Closing an energy window from both sides: 10 electrons in 7 orbitals of hydrogen thioperoxide with its H3–O–S–H4 dihedral at 150°

Hydrogen thioperoxide (H₂OS, SMILES OS), turned about its O–S bond so that the dihedral H3–O–S–H4 is 150° (from 103°). Bond lengths in Å: O–S 1.66; O–H3 0.96. We keep 10 electrons in 7 localized RHF/6-31G* orbitals, and freeze the other 16. Filled in the mean field: 1 = σ(O–H3), 2 = σ(O–S), 3 = sp(S), 4 = p(O), 5 = p(S). Empty: 6 = σ*(O–S), 7 = σ*(O–H3).

H = Σ h_pq E_pq + ½ Σ (pq|rs)(E_pq E_rs − δ_qr E_ps), where E_pq = a_p†a_q + b_p†b_q, and a and b annihilate up and down electrons. Our bounds are for this finite model, defined by these rounded integrals, with h_pq = h_qp, (pq|rs) = (qp|rs) = (rs|pq) and all others zero. Repulsion integrals under 10 were replaced by their mean field. All energies are in millihartree.
h11 = −5140, h22 = −5298, h33 = −3838, h44 = −4799, h55 = −3495, h66 = −4036, h77 = −3623, h12 = −330, h13 = −7, h14 = 1, h15 = −23, h16 = −94, h17 = −718, h23 = −210, h24 = 1, h26 = −502, h27 = −28, h34 = 19, h36 = 347, h45 = −96, h67 = −8
(11|11) = 850, (11|22) = 544, (11|33) = 247, (11|44) = 650, (11|55) = 253, (11|66) = 434, (11|77) = 710, (22|22) = 750, (22|33) = 357, (22|44) = 615, (22|55) = 370, (22|66) = 568, (22|77) = 468, (33|33) = 580, (33|44) = 260, (33|55) = 464, (33|66) = 412, (33|77) = 229, (44|44) = 766, (44|55) = 278, (44|66) = 483, (44|77) = 551, (55|55) = 475, (55|66) = 392, (55|77) = 234, (66|66) = 507, (66|77) = 381, (77|77) = 677
(12|12) = 33, (14|14) = 60, (16|16) = 21, (17|17) = 178, (23|23) = 16, (24|24) = 49, (25|25) = 13, (26|26) = 148, (27|27) = 20, (35|35) = 89, (36|36) = 56, (46|46) = 21, (47|47) = 24, (56|56) = 22, (67|67) = 14
(11|12) = 31, (11|13) = −11, (11|17) = 95, (11|23) = 10, (11|26) = 157, (11|27) = 21, (11|36) = −53, (22|12) = 43, (22|16) = 29, (22|17) = 130, (22|23) = 30, (22|26) = 121, (22|36) = −76, (22|45) = 11, (22|67) = −11, (33|12) = 11, (33|16) = 15, (33|17) = 17, (33|26) = −78, (33|36) = 14, (44|12) = 26, (44|17) = 167, (44|26) = 179, (44|36) = −57, (44|67) = −20, (55|16) = 16, (55|17) = 23, (55|23) = 11, (55|26) = −64, (55|36) = −10, (66|12) = 21, (66|16) = 18, (66|17) = 97, (66|23) = 14, (66|26) = 49, (66|36) = −34, (66|67) = −13, (77|12) = 12, (77|17) = 16, (77|26) = 128, (77|27) = 15, (77|36) = −44, (77|67) = −12
(12|16) = 22, (12|17) = 14, (12|26) = 15, (12|27) = 19, (12|67) = 15, (14|24) = 25, (14|46) = 10, (14|47) = 31, (16|27) = 14, (16|67) = 13, (17|26) = 69, (17|27) = −12, (17|36) = −11, (17|67) = −10, (23|26) = −13, (23|36) = −26, (24|35) = 11, (24|46) = 25, (25|35) = 11, (25|56) = −15, (26|36) = −11, (27|67) = 14, (35|56) = −16

We want a narrow window on the energy E of the lowest singlet. Is the lower bound or the trial state more at fault? The variational 2-RDM (two-electron reduced density matrix) lower bound, or bootstrap, is a semidefinite program. Its unknowns are the one- and two-body moments (expectation values), and it minimizes ⟨H⟩ under conditions that the true state meets. The moments that it finds, the minimizer, need not be those of any state. They can be taken real, and averaged over spin rotations. We start with the sum rules ⟨N⟩ = 10, ⟨E_pq N⟩ = 10⟨E_pq⟩ and ⟨S²⟩ = 0, and with ⟨O†O⟩ ≥ 0 for every O that removes two electrons (the P condition), adds two (Q) or moves one (G). At each step we try further conditions, going on to larger ones, up to a limit, if none gains much. We shortlist them by their results, and from that list keep the cheapest that gains at least three quarters as much as the best. We then try some larger trial states, and take the smallest that would gain more than that condition did. As if full CI were out of reach, we allow at most 166 coefficients.

For orbital 1, say, α1 = a1†a1, β1 = b1†b1, α1′ = 1 − α1, n1 = E11, m1 = 2 − n1, S1 is its spin, and z1, s1 and d1 project on zero, single and double occupation. A configuration lists the number of electrons in each orbital. The upper bound comes from a cheap configuration-interaction (CI) trial state, here CI in the configurations 2222200, 0222202, 2022220, 1122211, 2202220, 2222020 and 2220220, at −26123.213. Its main configurations, with their weights rounded down, are 2222200 98.1%, 2022220 0.72%, 0222202 0.63%, 1122211 0.26%, 2202220 0.11%, 2222020 0.04%. We start from the minimizer's likeliest configuration, and add others, now and later, in order of their gains in perturbation theory. Numbers are computed in floating point unless they are called proved. Proved bounds are rounded outwards. Unproved energies and gains can be off by 1 in their last digit, as we round them so that they add up. Working uses the printed numbers, an expectation value given without working uses the unrounded moments, and a 0 may be a small number rounded.

Step 1. P, Q and G give −26128.293, which leaves a gap of 5.080. We show a few of the moments, rounded, in units of 10⁻⁴. We mostly pick ones that differ a lot from the trial state's, or that a test below depends on.
moment | meaning | trial state | minimizer
d6 | σ*(O–S) doubly occupied | 91 | 131
n6 | electrons in σ*(O–S) | 209 | 289
m1n7 | holes in σ(O–H3) times electrons in σ*(O–H3) | 280 | 334
n6n7 | electrons in σ*(O–S) times electrons in σ*(O–H3) | 26 | 139
S1·S6 | spin correlation of σ(O–H3) and σ*(O–S) | 6 | 12
E41² | a pair from σ(O–H3) to p(O) | 0 | 36
E62² | a pair from σ(O–S) to σ*(O–S) | −1688 | −1879
Against the trial state, the minimizer changes the terms of H that move no electrons by +9.31. Among the others, it saves most on moving a pair from σ(O–S) to σ*(O–S) (−2.83), then a pair from σ(O–H3) to σ*(O–H3) (−2.20), then an electron from σ(O–S) to sp(S) (−1.77).
With K = n6 + n7 electrons excited, ⟨K(K − 1)⟩/⟨K⟩ would be 1 for double excitations alone. It is 1.00 in the trial state and 1.46 in the minimizer, whose excitations come in larger bunches.

Erdahl's T1 condition is ⟨O†O + OO†⟩ ≥ 0 for any sum O of products of three annihilators. The three-body terms cancel. T2 is like T1, but for products of a creator followed by two annihilators. The negative eigenvalues of the whole T1 matrix, over spin orbitals, add up to −160 in those units, with most weight on products of the orbitals 127 (12%), 167 (11%), 177 (9%) and 126 (8%). Those of T2 add up to −1442, led by 6†17 (5%), 1†37 (4%), 7†17 (4%) and 2†17 (4%).

To find the numbered tests, we scan thousands of simple inequalities at the minimizer, and pick a few that it breaks, favouring short ones with a large estimated gain.

(1) This tests the amplitude for moving two electrons from σ(O–S) and σ*(O–S) to σ(O–H3) and σ*(O–H3) with the T1 operators u = a1b1a7, v = a1a2b6 and w = a4b4a7, writing (u,v) for ⟨u†v + vu†⟩.
(u,u) = ⟨α1β1α7 + α1′β1′α7′⟩ = ⟨½ n7 + z1 − ½ m1n7⟩ = ½(190) + 75 − ½(334) = 3
(v,v) = ⟨α1α2β6 + α1′α2′β6′⟩ = ⟨½ n6 + ¼ m1m2 − ¼ m1n6 − ¼ m2n6 + ⅓ S1·S2 − ⅓ S1·S6 − ⅓ S2·S6⟩ = ½(289) + ¼(59) − ¼(128) − ¼(415) + ⅓(−13) − ⅓(12) − ⅓(−17) ≈ 20.8
(w,w) = ⟨α4β4α7 + α4′β4′α7′⟩ = ⟨½ n7 + z4 − ½ m4n7⟩ = ½(190) + 7 − ½(15) = 94.5
(u,v) = ⟨−a7†b1†b6a2⟩ = ⟨−⅙ E12E76 − ⅓ E72E16⟩ = −⅙(−26) − ⅓(−22) ≈ 11.7
(u,w) = ⟨a4†b4†b1a1⟩ = ⟨½ E41²⟩ = ½(36) = 18
(v,w) = 0
For O = 5u − 2v − w, (O,O) = 25(3) + 4(20.8) + 94.5 − 20(11.7) − 10(18) + 4(0) ≈ −161, which is impossible. The trial state gives 182. Mixing in 161/343 ≈ 47% of the trial state would repair it, so alone it can close at most that much of the gap.

(2) The spin of σ(O–H3) can couple to σ*(O–S) only while that holds one electron, and S1·S6 is −¾ in a singlet and ¼ in a triplet. So S1·S6 ≤ ¼ s6.
⟨¼ s6 − S1·S6⟩ = ¼(28) − 12 = −5, which is impossible. The trial state gives 0.7.

Three sets in braces give the orbitals for each of O's three factors. Doublet or quartet limits O to that spin. We can ask that a few orbitals have a positive reduced density matrix, with only the electron numbers and spins that the other orbitals can complete. Its higher moments are new unknowns, shared with any other condition on those orbitals.
A condition's cost is its number of Lagrange multipliers: one for an equation or inequality, and r(r + 1)/2 for each spin block with r rows, which makes 3724 for P, Q and G. Its least eigenvalue is that of its matrix at the current minimizer, in the moments' units, with a row for each distinct product of operators. Its gain is the rise in the bound when we add it and solve again. A density matrix has a row for each allowed state. Higher moments are chosen to make the least eigenvalue as large as possible, even where kept conditions share them.
To search for good orbitals for a type of condition, we estimate the gains of many choices, solve with up to three of the most promising, and list the best. Other candidates may just take the orbitals of a numbered test. In all we solve with 9 conditions, and list 8.
condition | cost | least eigenvalue | gain
(2) alone | 1 | – | 0.025
(1) alone | 1 | – | 0.053
(1) with any coefficients | 6 | −5.2 | 0.060
density matrix of {1,6} | 15 | −3.3 | 0.033
density matrices of {1,2,7} and {1,6,7} | 182 | −2.5 | 0.472
density matrix of {1,2,6,7} | 507 | −2.0 | 1.022
doublet T1 on {1,2,7}{1,3,6}{1,3,6,7} | 561 | −11 | 0.159
quartet T1 | 630 | 0.52 | 0.000
We keep the density matrix of {1,2,6,7}, and the gap falls to 4.058.

We can also lower the upper bound. The trial state has 8 coefficients, one for each spin-adapted configuration, and we try some with more.
trial state | coefficients | fall in energy
CI with a fixed number of electrons in each group of orbitals (2 in {1,7}, 2 in {2,6}, 2 in {3}, 2 in {4}, 2 in {5}) | 10 | −1.932
the same CI with 2112220, 1122202, 1212211 and 0022222 added | 13 | 2.291
the same CI with 2112220, 1122202, 1212211, 0022222, 1122220, 2220202, 0222220 and 2122210 added | 17 | 3.207
CISDT (up to three electrons moved from 2222200) | 146 | 3.419
We move to the same CI with 2112220, 1122202, 1212211 and 0022222 added, at −26125.504, and the gap falls to 1.767.

Step 2.
moment | meaning | trial state | minimizer
d6 | σ*(O–S) doubly occupied | 109 | 123
m2 | holes in σ(O–S) | 199 | 220
n6 | electrons in σ*(O–S) | 246 | 278
E21 | an electron from σ(O–H3) to σ(O–S) | 20 | 48
E62² | a pair from σ(O–S) to σ*(O–S) | −1782 | −1846

The negative eigenvalues of T1 add up to −13, led by 466 (35%), 366 (13%), 266 (12%) and 177 (11%). Those of T2 add up to −223, led by 3†46 (5%), 1†46 (4%), 4†13 (4%) and 2†37 (4%).

T2′ extends T2 by letting each of its two squares add its own single annihilators, on any of the same orbitals, to O. Braces limit O to some orbitals.
We solve with 12 conditions, and list 9.
condition | cost | least eigenvalue | gain
density matrices of {1,2,7} and {1,6,7} | 182 | 0 | 0.000
density matrices of {1,3,4}, {3,4,7} and {4,5,7} | 273 | −0.21 | 0.027
density matrix of {3,4,5,7} | 507 | −0.16 | 0.036
quartet T1 | 630 | 1.1 | 0.000
density matrices of {2,3,4,6} and {3,4,5,7} | 1014 | −0.16 | 0.043
T1 on {1,2,3,4,5,6} | 2695 | −1.5 | 0.015
T2′ on {2,3,4}†{3,6,7}{2,3,4,6} | 2863 | −0.92 | 0.005
quartet T2 on {1,2,3,4,5}†{1,3,4,5,6,7}{2,3,4,5,6,7} | 5565 | −1.6 | 0.043
all of T1 | 6958 | −3.0 | 0.048
The last addition has cut the gain of the density matrices of {1,2,7} and {1,6,7} from 0.472 to 0.000. We keep the density matrix of {3,4,5,7}, and the gap falls to 1.731.

trial state | coefficients | fall in energy
the same CI with 1122220 and 2220202 added | 15 | 0.539
the same CI with 1122220, 2220202, 2022202 and 2122210 added | 17 | 0.903
multireference CISD (up to two electrons moved from 2222200 or 2022220) | 100 | 1.343
CISDT (up to three electrons moved from 2222200) | 146 | 1.128
We move to the same CI with 1122220 and 2220202 added, at −26126.043, and the gap falls to 1.192.

Step 3.
moment | meaning | trial state | minimizer
m1 | holes in σ(O–H3) | 167 | 178
n6 | electrons in σ*(O–S) | 257 | 279
n7 | electrons in σ*(O–H3) | 172 | 185
E71 | an electron from σ(O–H3) to σ*(O–H3) | 0 | −108
E71E62 | electrons from σ(O–H3) to σ*(O–H3) and from σ(O–S) to σ*(O–S) | −956 | −993
Against the trial state, the minimizer changes the terms of H that move no electrons by +2.78. Among the others, it saves most on moving an electron from σ(O–H3) to σ*(O–H3) (−0.53), then two electrons from σ(O–H3) and σ(O–S) to σ*(O–S) and σ*(O–H3) (−0.48), then an electron from σ(O–H3) to σ(O–S) (−0.41).

The negative eigenvalues of T1 add up to −9, led by 266 (18%), 177 (16%), 466 (16%) and 366 (16%). Those of T2 add up to −109, led by 1†17 (3%), 1†46 (2%), 3†26 (2%) and 2†37 (2%).

We solve with 7 conditions, and list 5.
condition | cost | least eigenvalue | gain
quartet T1 | 630 | 0.49 | 0.000
quartet T2 on {1,2,3,6,7} | 1275 | −1.2 | 0.044
doublet T1 on {1,7}{1,2,3,4,6,7}{2,3,4,5,6,7} | 2485 | −0.97 | 0.016
all of T1 | 6958 | −1.4 | 0.027
T2′ on {1,2,3,6,7}†{1,2,3,6}{1,2,3,6,7} | 9790 | −3.6 | 0.079
We keep T2′ on {1,2,3,6,7}†{1,2,3,6}{1,2,3,6,7}, and the gap falls to 1.113.

trial state | coefficients | fall in energy
the same CI with 2022202, 0222220, 2122210 and 1222201 added | 19 | 0.670
CI with no singly occupied orbital (DOCI) | 21 | −7.559
CI with at most two singly occupied orbitals | 126 | −4.452
CISDT (up to three electrons moved from 2222200) | 146 | 0.589
We move to the same CI with 2022202, 0222220, 2122210 and 1222201 added, at −26126.713, and the gap falls to 0.443.

Step 4. The unit is now 10⁻⁵.
moment | meaning | trial state | minimizer
m4 | holes in p(O) | 84 | 120
m5 | holes in p(S) | 89 | 134
n6 | electrons in σ*(O–S) | 2647 | 2778
E71 | an electron from σ(O–H3) to σ*(O–H3) | −1084 | −1082
E71E62 | electrons from σ(O–H3) to σ*(O–H3) and from σ(O–S) to σ*(O–S) | −9650 | −9837

The negative eigenvalues of T1 add up to −57, led by 177 (23%), 266 (22%), 366 (14%) and 466 (9%). Those of T2 add up to −691, led by 1†17 (4%), 5†47 (3%), 2†17 (3%) and 4†57 (2%).

We solve with 11 conditions, and list 8.
condition | cost | least eigenvalue | gain
density matrices of {1,2,3}, {1,2,4}, {1,4,5} and {2,4,5} | 364 | −0.10 | 0.000
density matrix of {1,4,5,7} | 507 | −0.44 | 0.027
quartet T1 | 630 | 3.0 | 0.000
quartet T2 on {1,3,4,5,7} | 1275 | −4.9 | 0.011
quartet T2 on {1,2,3,6,7} | 1275 | 0 | 0.000
doublet T1 | 6328 | −10 | 0.021
all of T1 | 6958 | −10 | 0.021
T2′ on {1,2,4,5,6,7}†{2,4,5,6,7}{1,2,4,5,6,7} | 28848 | −24 | 0.038
We keep T2′ on {1,2,4,5,6,7}†{2,4,5,6,7}{1,2,4,5,6,7}, and the gap falls to 0.405.

trial state | coefficients | fall in energy
the same CI with 1202221 and 0202222 added | 21 | 0.075
the same CI with 1202221, 0202222, 0112222 and 1022221 added | 23 | 0.144
CISD (up to two electrons moved from 2222200) | 66 | −0.231
multireference CISD (up to two electrons moved from 2222200 or 2022220) | 100 | 0.134
We move to the same CI with 1202221 and 0202222 added, at −26126.788, and the gap falls to 0.330.

We stop here, as the conditions' gains have become small next to their total so far.

These four additions cost 39652. Leaving out each addition in turn would lose 0.012, 0.001, 0.094 and 0.038. For comparison, with the last trial state, P, Q and G would leave 0.980 with all of T1 at a cost of 6958, or 0.253 with all of T2′ at a cost of 74781.

For the conditions that we kept, the Lagrange multipliers write H as a constant plus terms with nonnegative expectation values (a sum-of-squares certificate, too long to print). Rounding them and the trial state, checking in exact arithmetic and rounding the result outwards proves −26127.119 ≤ E ≤ −26126.788.
Evaluating the certificate in the trial state shows where the remaining gap is, rounded so as to add up: 0.014 in P, 0.044 in Q, 0.046 in G, 0.022 in the density matrix of {1,2,6,7}, 0.002 in the density matrix of {3,4,5,7}, 0.125 in T2′ on {1,2,3,6,7}†{1,2,3,6}{1,2,3,6,7} and 0.077 in T2′ on {1,2,4,5,6,7}†{2,4,5,6,7}{1,2,4,5,6,7}. Full CI, which is affordable here, gives −26127.032, so 0.244 of the gap is the trial state's own error.